Three-index conditions on a few orbitals: triplet BP at 2.5 Å, (6e, 7o)

The bond is stretched from 1.74 to 2.5 Å. H is the Coulomb Hamiltonian of 6 electrons in the 7 natural orbitals of a ³A₂ CASSCF/cc-pVTZ solution, with 7 inner orbitals (5 a₁, 1 b₁, 1 b₂) kept full. This finite model is defined by its integrals in double precision, and its lower bounds say nothing about the continuum.

Orbitals (C2v labels; main atomic weights):
1 (a₁): σ; P 3p 45%, B 2s 39%
2 (a₁): σ on B; B 2s 56%, B 2p 30%
3 (b₁), 4 (b₂): P 3pπ
5 (a₁): σ*; B 2p 53%, P 3p 38%
6 (b₁), 7 (b₂): B 2pπ

The determinant Φ with occupations |2211000⟩ and unpaired spins up lies at −365.2491 hartree. E is H's lowest triplet eigenvalue, in millihartree (mEh) from there, and −E will be called the correlation energy. On which orbitals must T1 and T2′ be imposed to mend the DQG lower bound?

Energy bounds are rounded outwards (lower ones down, upper ones up). The gaps and percentages that follow come from the printed numbers.

⟨H⟩ is linear in the one- and two-electron density matrices (the moments), so its minimum under conditions that every state obeys is a lower bound, here certified in interval arithmetic. The minimizing moments are called the optimum. With annihilators a, occupations n = a†a and their total N, ⟨B†B⟩ ≥ 0 for any linear combination B of monomials aa (D), a†a† (Q) or a†a (G). For aaa (T1) or a†aa (T2), the three-electron terms cancel in ⟨B†B + BB†⟩ ≥ 0. T2′ is ⟨B†B + CC†⟩ ≥ 0, where C is of type a†aa and B adds single annihilators to it. With S_z = S = 1, the sum rules are ⟨X(N↑ − 4)⟩ = ⟨X(N↓ − 2)⟩ = ⟨XS₊⟩ = 0 for X = 1 or a†a.

Full CI (148 ³A₂ functions) gives a state Ψ with the leading weights |2211000⟩ 0.873, |2011020⟩ 0.023, |2011002⟩ 0.023, |0211200⟩ 0.015, |1111200⟩ 0.010, |2111100⟩ 0.0097 and occupations 1.922, 1.842, 0.998, 0.998, 0.101, 0.069, 0.069. Ψ proves E ≤ −71.4117 and is numerically exact, so a lower bound's gap to that is its own slack. DQG gives E ≥ −82.01 in 0.2 s, a gap of 10.5983 mEh, or 15% of the correlation energy.

Restricted to k orbitals, T1 and T2′ are matrices with one row for each operator, or C(2k,3) + 2k C(2k,2) + 2k rows. The DQG optimum, with (uncertified) occupations 1.887, 1.762, 1.009, 1.009, 0.119, 0.107, 0.107, violates them by over 10⁻⁵ on 4 of the 21 pairs, 24 of the 35 triples and 35 of the 35 quadruples of orbitals. An eigenvalue is the least value of a condition's mean square over B with coefficients of norm 1. Each line below adds the conditions on one of the most violated sets to DQG, or on all sets of a size at once, as separate matrices.
orbitals | rows | lowest eigenvalue | E ≥ | DQG gap closed
{4,7} | 32 | −0.0070 | −81.96 | 0.5%
{3,6} | 32 | −0.0070 | −81.96 | 0.5%
{1,2,5} | 116 | −0.023 | −79.66 | 22%
{2,3,6} | 116 | −0.0080 | −81.93 | 0.8%
{2,4,7} | 116 | −0.0080 | −81.93 | 0.8%
{1,2,3,5} | 288 | −0.023 | −79.38 | 25%
{1,2,4,5} | 288 | −0.023 | −79.38 | 25%
{1,2,5,6} | 288 | −0.023 | −79.38 | 25%
{1,2,5,7} | 288 | −0.023 | −79.38 | 25%
all pairs | 672 | – | −81.71 | 2.8%
all triples | 4060 | – | −79.24 | 26%

Now grow the best of those quadruples, 1 [σ], 2 [σ on B], 4 [P 3pπ] and 5 [σ*], by adding each time the orbital that exposes the lowest eigenvalue. The DQG optimum violates T1 on the set. Take B₁ = a₅↓a₁↓a₁↑ and B₂ = a₅↓a₂↓a₁↑ (braces are anticommutators).
rounded mean of | Ψ | DQG
{B₁†, B₁} = n₁↑n₁↓n₅↓ + (1−n₁↑)(1−n₁↓)(1−n₅↓) = 1 − n₁↑ − n₁↓ − n₅↓ + n₁↑n₁↓ + n₁↑n₅↓ + n₁↓n₅↓ | 0.0159 | 0.0111
{B₂†, B₂} = n₁↑n₂↓n₅↓ + (1−n₁↑)(1−n₂↓)(1−n₅↓) | 0.0177 | 0.0091
{B₁†, B₂} = [n₁↑n₅↓ − (1−n₁↑)(1−n₅↓)]a†₁↓a₂↓ = −(1 − n₁↑ − n₅↓)a†₁↓a₂↓ | −0.0153 | −0.0135
In the last column the cross term's size exceeds the Cauchy–Schwarz limit √(0.0111×0.0091) = 0.0101. For B = B₁ + B₂, ⟨B†B + BB†⟩ = 0.0111 + 0.0091 − 2×0.0135 = −0.0068, against 0.0030 in Ψ.
The DQG optimum violates T2′ on the set. Take B₁ = a†₂↓a₂↑a₁↑ and B₂ = a†₁↓a₂↑a₁↑.
rounded mean of | Ψ | DQG
{B₁†, B₁} = n₁↑n₂↑(1−n₂↓) + (1−n₁↑)(1−n₂↑)n₂↓ = n₂↓ + n₁↑n₂↑ − n₁↑n₂↓ − n₂↑n₂↓ | 0.010 | 0.051
{B₂†, B₂} = n₁↑(1−n₁↓)n₂↑ + (1−n₁↑)n₁↓(1−n₂↑) | 0.010 | 0.005
{B₁†, B₂} = −[n₁↑n₂↑ − (1−n₁↑)(1−n₂↑)]a†₁↓a₂↓ = (1 − n₁↑ − n₂↑)a†₁↓a₂↓ | 0.009 | 0.025
In the last column the cross term's size exceeds the Cauchy–Schwarz limit √(0.051×0.005) = 0.016. For B = B₁ − 2B₂, ⟨B†B + BB†⟩ = 0.051 + 4×0.005 − 4×0.025 = −0.029, against 0.014 in Ψ. With 288 rows on {1,2,4,5} (0.3 s), E ≥ −79.38: 25% of the DQG gap is closed.

Adding orbital 3, 6 or 7 would expose an eigenvalue of −0.0092, −0.0078 or −0.012, so 7 [B 2pπ] is next. The previous optimum violates T1 on the enlarged set. For B = a₇↑a₄↓a₄↑, {B†, B} = n₄↑n₄↓n₇↑ + (1−n₄↑)(1−n₄↓)(1−n₇↑) = 1 − n₄↑ − n₄↓ − n₇↑ + n₄↑n₄↓ + n₄↑n₇↑ + n₄↓n₇↑ has the mean 0.001 in Ψ, but −0.003 in that optimum.
The previous optimum violates T2′ on the enlarged set. Take B₁ = a†₂↑a₇↓a₄↑ and B₂ = a†₂↑a₄↓a₄↑.
rounded mean of | Ψ | optimum
{B₁†, B₁} = (1−n₂↑)n₄↑n₇↓ + n₂↑(1−n₄↑)(1−n₇↓) = n₂↑ − n₂↑n₄↑ − n₂↑n₇↓ + n₄↑n₇↓ | 0.0350 | 0.0390
{B₂†, B₂} = (1−n₂↑)n₄↑n₄↓ + n₂↑(1−n₄↑)(1−n₄↓) | 0.0038 | 0.0020
{B₁†, B₂} = [(1−n₂↑)n₄↑ − n₂↑(1−n₄↑)]a†₇↓a₄↓ = −(n₂↑ − n₄↑)a†₇↓a₄↓ | −0.0056 | −0.0132
In the last column the cross term's size exceeds the Cauchy–Schwarz limit √(0.0390×0.0020) = 0.0088. For B = B₁ + 3B₂, ⟨B†B + BB†⟩ = 0.0390 + 9×0.0020 − 6×0.0132 = −0.0222, against 0.0356 in Ψ. With 580 rows on {1,2,4,5,7} (0.5 s), E ≥ −77.98: 38% of the DQG gap is closed.

Adding orbital 3 or 6 would expose an eigenvalue of −0.0086 or −0.013, so 6 [B 2pπ] is next. The previous optimum violates T1 on the enlarged set. Take B₁ = a₇↑a₆↑a₁↑ and B₂ = a₇↑a₆↑a₂↑.
rounded mean of | Ψ | optimum
{B₁†, B₁} = n₁↑n₆↑n₇↑ + (1−n₁↑)(1−n₆↑)(1−n₇↑) = 1 − n₁↑ − n₆↑ − n₇↑ + n₁↑n₆↑ + n₁↑n₇↑ + n₆↑n₇↑ | 0.0221 | 0.0245
{B₂†, B₂} = n₂↑n₆↑n₇↑ + (1−n₂↑)(1−n₆↑)(1−n₇↑) | 0.0169 | 0.0152
{B₁†, B₂} = [n₆↑n₇↑ − (1−n₆↑)(1−n₇↑)]a†₁↑a₂↑ = −(1 − n₆↑ − n₇↑)a†₁↑a₂↑ | 0.0178 | 0.0207
In the last column the cross term's size exceeds the Cauchy–Schwarz limit √(0.0245×0.0152) = 0.0193. For B = B₁ − B₂, ⟨B†B + BB†⟩ = 0.0245 + 0.0152 − 2×0.0207 = −0.0017, against 0.0034 in Ψ.
The previous optimum violates T2′ on the enlarged set. Take B₁ = a†₂↑a₆↑a₅↓, B₂ = a†₅↑a₆↑a₁↓ and B₃ = a†₅↑a₆↑a₂↓.
rounded mean of | Ψ | optimum
{B₁†, B₁} = (1−n₂↑)n₅↓n₆↑ + n₂↑(1−n₅↓)(1−n₆↑) = n₂↑ − n₂↑n₅↓ − n₂↑n₆↑ + n₅↓n₆↑ | 0.8911 | 0.8826
{B₂†, B₂} = n₁↓(1−n₅↑)n₆↑ + (1−n₁↓)n₅↑(1−n₆↑) | 0.0543 | 0.0450
{B₃†, B₃} = n₂↓(1−n₅↑)n₆↑ + (1−n₂↓)n₅↑(1−n₆↑) | 0.0266 | 0.0179
{B₁†, B₂} = [n₆↑ + (1−n₆↑)]a†₅↑a†₅↓a₂↑a₁↓ = a†₅↑a†₅↓a₂↑a₁↓ | 0.0717 | 0.0512
{B₁†, B₃} = −[n₆↑ + (1−n₆↑)]a†₅↑a†₅↓a₂↓a₂↑ = −a†₅↑a†₅↓a₂↓a₂↑ | 0.0918 | 0.1007
{B₂†, B₃} = [(1−n₅↑)n₆↑ − n₅↑(1−n₆↑)]a†₁↓a₂↓ = −(n₅↑ − n₆↑)a†₁↓a₂↓ | 0.0305 | 0.0246
For B = B₁ + 4B₂ − 9B₃, the last column gives ⟨B†B + BB†⟩ = 0.8826 + 16×0.0450 + 81×0.0179 + 8×0.0512 − 18×0.1007 − 72×0.0246 = −0.1217, against 0.6397 in Ψ. With 1,024 rows on {1,2,4,5,6,7} (0.9 s), E ≥ −75.41: 62% of the DQG gap is closed.

Orbital 3 [P 3pπ] comes last. With 1,652 rows on {1,2,3,4,5,6,7} (2.3 s), E ≥ −71.6071: 98% of the DQG gap is closed, and 0.1954 mEh (0.27% of the correlation energy) is left.

Leaving one orbital out loses part of the full gain, from DQG to T1 and T2′ on all orbitals:
orbital | occupation in Ψ | E ≥ | share of the full gain lost
1 [σ] | 1.922 | −80.18 | 82%
2 [σ on B] | 1.842 | −79.72 | 78%
3 [P 3pπ] | 0.998 | −75.41 | 37%
4 [P 3pπ] | 0.998 | −75.41 | 37%
5 [σ*] | 0.101 | −78.76 | 69%
6 [B 2pπ] | 0.069 | −76.79 | 50%
7 [B 2pπ] | 0.069 | −76.79 | 50%

So 6 of the 7 orbitals, with 62% of the rows, bring 63% of what all 7 gain.